NH₃⁹⁺ as an even chain: a lower bound from the local energy of a combination of Slater functions

An electron moves around these fixed nuclei, with positions (x, y, z) in bohr:
  1: charge 7 at (0, 0, −0.003)
  2: charge 1 at (0, 0, 0.197)
  3: charge 1 at (0, 0, 0.397)
  4: charge 1 at (0, 0, 0.597)
E is the ground-state energy. In atomic units, without the constant repulsion between the nuclei, H = −∇²/2 + V, where V is the sum over the nuclei of −(charge)/(distance from the nucleus). Write Δ for ∇².
A variational calculation with many Gaussians gives E ≈ −33.261 (computed). The task is to prove a lower bound without a basis set.

Terms that are alike share a coefficient, and are written as sums:
  Σ is over all the nuclei
  Σ_A is over nucleus 1
  Σ_B is over nucleus 2
  Σ_C is over nucleus 3
  Σ_D is over nucleus 4
  Σ_K is over the pair (1, 2), 0.20 apart
  Σ_L is over the pair (2, 3), 0.20 apart
  Σ_M is over the pair (3, 4), 0.20 apart
Inside a sum, a is the electron's distance from the first nucleus and b from the second. So |∇a| = 1 and Δa = 2/a, and c = ∇a·∇b is the cosine of the angle between the directions to the two nuclei. Also r² = x² + y² + z².

For a positive function P, which may have cusps but no kink across a surface, the local energy of φ = P is
  W = Hφ/φ = V − ΔP/(2P).
For any state ψ, integration by parts gives ⟨ψ|H − W|ψ⟩ = ∫|∇ψ − ψ∇φ/φ|²/2 ≥ 0, so E ≥ inf W (Barta's inequality). If P is a linear combination of fixed functions, W ≥ a given bound is one linear constraint on the coefficients for each point, so the best bound comes from linear programs, and needs no integrals. Only a few constraints are active. Adding a multiple of f to P changes W at the rate ((V − W)f − Δf/2)/P. The sum of these rates, weighted by the active constraints' Lagrange multipliers, is the rate at which the best bound starts to change, so it gives the coefficient's sign. The exception is an f that outgrows P far away, as a negative coefficient would then make P negative. Limits are for ε → 0⁺. Where W diverges, the constraint is that its leading coefficient is not negative, and the rates are those of that coefficient. The rates use the printed coefficients. Multipliers and optimized values are only computed. The multipliers add up to 1, apart from those where W diverges, and negligible ones are left out. “Proved” means that P > 0 and W ≥ the bound were verified for all configurations by interval arithmetic on boxes, with 1/r as a coordinate far away, and with each pole bounded through its coefficient. Proved bounds are rounded down, and the gaps and their percentages come from the bounds and E as printed.

Far away, W tends to −k²/2 if P falls off as exp(−kr), so the bound can only approach E if k ≤ √(−2E) ≈ 8.16. Start with equal orbitals on all the nuclei, P = Σ(exp(−7.6a)). At a nucleus, W has a pole with coefficient 7.6/P minus the charge. For one nucleus of each kind:
  nucleus 1: P ≈ 1.277, coefficient −1.049
  nucleus 2: P ≈ 1.485, coefficient 4.118
  nucleus 3: P ≈ 1.485, coefficient 4.118
  nucleus 4: P ≈ 1.277, coefficient 4.951
A negative pole leaves W unbounded below, so this gives no bound.

Each new term comes from a scan of simple ones, with exponents and constants sized from the variational calculation. Every candidate in turn is added, with all the coefficients roughly optimized, and is set aside if that fails or makes them very large. One of the rest is picked by how close its bound comes to the computed E, with a penalty for a long formula. The other candidates shown are sampled afterwards, favouring those that gain, but leaving out any that beat it or nearly tie. Pairs of the candidates shown are tried too, though some may be skipped. A pair is kept only if it looks clearly better than those tried that include the term picked and have no tiny coefficient. The search also tries dropping a term that it added earlier. These tries are reported only when they are adopted.

Round 1. About 130 candidates are tried for a term βf, including these:
  f = Σ_B(a exp(−10a)), Δf = Σ_B((2/a − 40 + 100a) exp(−10a)).
  f = Σ_K((a + b)² exp(−3.8a − 3.8b)), Δf = Σ_K((4(a + b)/a − 7.6(a + b)²/a + 4(a + b)/b − 7.6(a + b)²/b + 4(1 + c) − 30.4(1 + c)(a + b) + 28.88(1 + c)(a + b)²) exp(−3.8a − 3.8b)). It outgrows P far away, so β ≥ 0.
  f = Σ_K(exp(−7.6a)/(0.5 + b)), Δf = Σ_K((−15.2/(a(0.5 + b)) + 57.76/(0.5 + b) − 2/(b(0.5 + b)²) + 15.2c/(0.5 + b)² + 2/(0.5 + b)³) exp(−7.6a)).
  f = Σ_K(exp(−7.6b)/(0.5 + a)), Δf = Σ_K((−15.2/(b(0.5 + a)) + 57.76/(0.5 + a) − 2/(a(0.5 + a)²) + 15.2c/(0.5 + a)² + 2/(0.5 + a)³) exp(−7.6b)).
  f = Σ_C(a³ exp(−7.6a)), Δf = Σ_C((12a − 60.8a² + 57.76a³) exp(−7.6a)). It outgrows P far away, so β ≥ 0.
With all the coefficients optimized again:
  f | best β | bound
  Σ_B(a exp(−10a)) | −8.4 | −55
  Σ_K((a + b)² exp(−3.8a − 3.8b)) | no bound
  Σ_K(exp(−7.6a)/(0.5 + b)) | 2.4 | −38
  Σ_K(exp(−7.6b)/(0.5 + a)) | −0.61 | −75
  Σ_C(a³ exp(−7.6a)) | no bound
Keep Σ_K(exp(−7.6a)/(0.5 + b)), so that P = Σ(exp(−7.6a)) + β Σ_K(exp(−7.6a)/(0.5 + b)).
With β = 3, E ≥ −38 is proved, which leaves a gap of 4.7 to the computed E.
At the optimum, the active constraint is:
  (1) (0.23, 0, 0.04), 0.23 from nucleus 1: multiplier 1

Round 2. About 120 candidates are tried for a term γf, including these:
  f = Σ_K(exp(−10a − 10b)), Δf = Σ_K((−20/a − 20/b + 200 + 200c) exp(−10a − 10b)).
  f = Σ_K(exp(−5a − 5b)), Δf = Σ_K((−10/a − 10/b + 50 + 50c) exp(−5a − 5b)).
  f = Σ_M(exp(−3.8a − 3.8b)), Δf = Σ_M((−7.6/a − 7.6/b + 28.88(1 + c)) exp(−3.8a − 3.8b)).
  f = Σ_K(exp(−6.08a − 1.52b)), Δf = Σ_K((−12.16/a − 3.04/b + 2.3104(17 + 8c)) exp(−6.08a − 1.52b)).
  f = Σ_K(exp(−7.6a)/(0.2 + b)), Δf = Σ_K((−15.2/(a(0.2 + b)) + 57.76/(0.2 + b) − 2/(b(0.2 + b)²) + 15.2c/(0.2 + b)² + 2/(0.2 + b)³) exp(−7.6a)).
  f = Σ_C(exp(−7.6a)), Δf = Σ_C((57.76 − 15.2/a) exp(−7.6a)).
  f = Σ_K((a² − b²) exp(−20a)), Δf = Σ_K((−120a + 40b²/a + 400a² − 400b² + 80bc) exp(−20a)).
With all the coefficients optimized again:
  f | rate at (1) | best γ | bound
  Σ_K(exp(−10a − 10b)) | −0.55 | −2.0 | −37.1
  Σ_K(exp(−5a − 5b)) | −0.23 | −0.98 | −37.8
  Σ_M(exp(−3.8a − 3.8b)) | −0.26 | −1.2 | −37.6
  Σ_K(exp(−6.08a − 1.52b)) | 0.91 | 3.7 | −37.6
  Σ_K(exp(−7.6a)/(0.2 + b)) | −1.5 | −1.3 | −36.3
  Σ_C(exp(−7.6a)) | −0.42 | −0.90 | −37.5
  Σ_K((a² − b²) exp(−20a)) | 0.038 | no gain (meaning under about 1% of what is left to gain)
Keep Σ_K(exp(−7.6a)/(0.2 + b)), so that P = Σ(exp(−7.6a)) + β Σ_K(exp(−7.6a)/(0.5 + b)) + γ Σ_K(exp(−7.6a)/(0.2 + b)).
With γ = −1.3 and β = 5.3, E ≥ −36.3 is proved, which leaves a gap of 3.0.
At the optimum, the active constraints are:
  (1) (0.3, 0, 0.08), 0.31 from nucleus 1: multiplier 0.92
  (2) (0, 0, 0.11), 0.087 from nucleus 2: multiplier 0.08

Round 3. About 120 candidates are tried for a term δf, including these:
  f = Σ_D(a³ exp(−7.6a)), Δf = Σ_D((12a − 60.8a² + 57.76a³) exp(−7.6a)). It outgrows P far away, so δ ≥ 0.
  f = Σ_C(a exp(−20a)), Δf = Σ_C((2/a − 80 + 400a) exp(−20a)).
  f = Σ_M(a² exp(−7.6b)), Δf = Σ_M((6 − 15.2a²/b + 57.76a² − 30.4ac) exp(−7.6b)). It outgrows P far away, so δ ≥ 0.
  f = Σ_L(exp(−5a − 5b)), Δf = Σ_L((−10/a − 10/b + 50 + 50c) exp(−5a − 5b)).
  f = Σ_M(exp(−7.6b)/(0.5 + a)), Δf = Σ_M((−15.2/(b(0.5 + a)) + 57.76/(0.5 + a) − 2/(a(0.5 + a)²) + 15.2c/(0.5 + a)² + 2/(0.5 + a)³) exp(−7.6b)).
  f = Σ_A(a exp(−7.6a)), Δf = Σ_A((2/a − 30.4 + 57.76a) exp(−7.6a)). It outgrows P far away, so δ ≥ 0.
  f = Σ_M(exp(−7.6a)/(0.5 + b)), Δf = Σ_M((−15.2/(a(0.5 + b)) + 57.76/(0.5 + b) − 2/(b(0.5 + b)²) + 15.2c/(0.5 + b)² + 2/(0.5 + b)³) exp(−7.6a)).
With all the coefficients optimized again:
  f | rates at (1), (2) | weighted sum | best δ | bound
  Σ_D(a³ exp(−7.6a)) | 0.045, −0.033 | 0.039 | 26 | −35.87
  Σ_C(a exp(−20a)) | −0.013, −0.036 | −0.015 | −14 | −36.10
  Σ_M(a² exp(−7.6b)) | 0.029, −0.027 | 0.025 | 21 | −36.02
  Σ_L(exp(−5a − 5b)) | −0.52, −0.93 | −0.55 | −0.84 | −35.74
  Σ_M(exp(−7.6b)/(0.5 + a)) | −0.30, −0.66 | −0.33 | −0.57 | −36.08
  Σ_A(a exp(−7.6a)) | 0.80, −0.25 | 0.72 | 2.8 | −35.22
  Σ_M(exp(−7.6a)/(0.5 + b)) | −0.60, −2.0 | −0.71 | −0.54 | −35.88
Keep Σ_A(a exp(−7.6a)), so that P = Σ(exp(−7.6a)) + β Σ_K(exp(−7.6a)/(0.5 + b)) + γ Σ_K(exp(−7.6a)/(0.2 + b)) + δ Σ_A(a exp(−7.6a)).
With δ = 3, γ = −2 and β = 8.7, E ≥ −35.24 is proved, which leaves a gap of 2.0.
At the optimum, the active constraints are:
  (1) (0.28, 0, 0.18), 0.28 from nucleus 2: multiplier 0.62
  (2) (0, 0, −0.07), 0.067 from nucleus 1: multiplier 0.31
  (3) (0, 0, 0.13), 0.067 from nucleus 2: multiplier 0.07

Round 4. So far k = 7.6. Try other values in P = Σ(exp(−ka)) + β Σ_K(exp(−ka)/(0.5 + b)) + γ Σ_K(exp(−ka)/(0.2 + b)) + δ Σ_A(a exp(−ka)), optimizing the coefficients for each:
  k = 5.8: no bound
  k = 6.5: no bound
  k = 7: no bound
  k = 7.6: −35.22
  k = 8.1: −35.98
So k stays at 7.6.

Round 5. About 120 candidates are tried for a term ηf, including these:
  f = Σ_A(a exp(−20a)), Δf = Σ_A((2/a − 80 + 400a) exp(−20a)).
  f = Σ_K((a² − b²) exp(−10a)), Δf = Σ_K((−60a + 20b²/a + 100a² − 100b² + 40bc) exp(−10a)).
  f = Σ_A(a exp(−10a)), Δf = Σ_A((2/a − 40 + 100a) exp(−10a)).
  f = Σ_K((a² − b²) exp(−20a)).
  f = Σ_M(exp(−7.6a)/(0.5 + b)).
  f = Σ_A(exp(−10a)), Δf = Σ_A((100 − 20/a) exp(−10a)).
With all the coefficients optimized again:
  f | rates at (1), (2), (3) | weighted sum | best η | bound
  Σ_A(a exp(−20a)) | −0.038, 0.33, 0.013 | 0.080 | no gain
  Σ_K((a² − b²) exp(−10a)) | 0.066, −0.55, 0.25 | −0.11 | −0.31 | −35.20
  Σ_A(a exp(−10a)) | 0.087, −0.34, 0.047 | −0.048 | no gain
  Σ_K((a² − b²) exp(−20a)) | −0.00011, −0.48, 0.12 | −0.14 | −13 | −34.73
  Σ_M(exp(−7.6a)/(0.5 + b)) | −0.57, −0.46, −1.5 | −0.60 | −0.52 | −34.93
  Σ_A(exp(−10a)) | −0.55, 2.3, −0.84 | 0.31 | 3.0 | −34.93
Keep Σ_K((a² − b²) exp(−20a)), so that P = Σ(exp(−7.6a)) + β Σ_K(exp(−7.6a)/(0.5 + b)) + γ Σ_K(exp(−7.6a)/(0.2 + b)) + δ Σ_A(a exp(−7.6a)) + η Σ_K((a² − b²) exp(−20a)).
With η = −13, δ = 8, γ = −2.4 and β = 11.6, E ≥ −34.77 is proved, which leaves a gap of 1.5.

In all, P = Σ(exp(−7.6a)) + 11.6 Σ_K(exp(−7.6a)/(0.5 + b)) − 2.4 Σ_K(exp(−7.6a)/(0.2 + b)) + 8 Σ_A(a exp(−7.6a)) − 13 Σ_K((a² − b²) exp(−20a))
gives E ≥ −34.77. The gap is 4.5% of the binding energy, −E.